A particle in a convex pentagon

The vertices are A(0, 0), B(2, 0), C(7, 1), D(4, 4) and E(0, 4). Bound the lowest eigenvalue λ of the continuum −∇² with hard walls.

Bounds are rounded outwards (lower ones down, upper ones up), and mean energies are rounded up. Gaps and errors come from the printed bounds.

Each side has a linear function d that vanishes on it, and a point's distance from it is d/|∇d|.

side | function | length | value at (2, 2) | length/distance
AB | d₁ = y | 2 | 2 | 1
BC | d₂ = 5y + 2 − x | √26 | 10 | 13/5
CD | d₃ = 8 − x − y | 3√2 | 4 | 3/2
DE | d₄ = 4 − y | 4 | 2 | 2
EA | d₅ = x | 4 | 2 | 2

The area is S = 21, the perimeter P = 19.342, and the last column adds up to Q = 9.1000. As d₂ + 5d₄ + d₅ = 22, the inradius is R ≤ 22/(√26 + 5 + 1) ≤ 1.983. With j = 2.4048255… the first zero of J₀, the classical inequalities for convex regions give:

name | inequality | bound
Hersch | λ ≥ (π/2R)² | 0.6274
Makai | λ ≥ (πP/4S)² | 0.5232
Faber–Krahn | λ ≥ πj²/S | 0.8651
Pólya–Szegő | λ ≤ j²Q/2S | 1.254
Pólya | λ ≤ (πP/2S)² | 2.094

Next, |∇ψ|² = (∂yψ)² + (∂xψ)². The longest chords in these directions are 4×(0, 1) (between E and A) and 7×(1, 0) (between C and (0, 1)). On a chord t×v, the squared derivative along v costs at least π²/t², so λ ≥ π²(1/16 + 1/49) ≥ 0.8182.

Barta's bound is the infimum of −∇²φ/φ for a positive φ. With φ = d₂ d₃^0.5 d₄^0.6 d₅ that ratio is

0.5/d₃² + 0.24/d₄² + 4/(d₂d₃) + 6/(d₂d₄) + 2/(d₂d₅) − 0.6/(d₃d₄) + 1/(d₃d₅).

Exact Bernstein coefficients on 16 triangles show it to be at least 0.638. At (2.1, 2.1), where d = (2.1, 10.4, 3.8, 1.9, 2.1), it is 0.6398. This bound is below Faber–Krahn's.

Crouzeix–Raviart elements prove λ₂ ≥ 2.04, so Temple's bound is mean − variance/(2.04 − mean). The trial states are d₁d₂d₃d₄d₅ times a polynomial. The mean energy and variance below belong to the polynomial that is best for Temple, and Rayleigh's upper bound has its own.

degree | terms | mean | variance | Temple | Rayleigh | gap/Rayleigh | time
0 | 1 | 1.122 | 0.6157 | 0.451 | 1.122 | 60% | 5 ms
1 | 3 | 1.139 | 0.5914 | 0.482 | 1.103 | 56% | 7 ms
2 | 6 | 1.114 | 0.490 | 0.584 | 1.056 | 45% | 9 ms
4 | 15 | 1.1312 | 0.4083 | 0.681 | 1.041 | 35% | 10 ms
6 | 28 | 1.109 | 0.334 | 0.750 | 1.035 | 28% | 20 ms
8 | 45 | 1.148 | 0.299 | 0.812 | 1.0329 | 21% | 40 ms

Lehmann–Goerisch with 516 quintic finite-element functions gives 1.030913 ≤ λ ≤ 1.030914. Measured from the latter, Temple's error at degree 8 is about 110 times Rayleigh's. At B, with 168.7°, ψ grows as r^1.07, but these polynomials as r².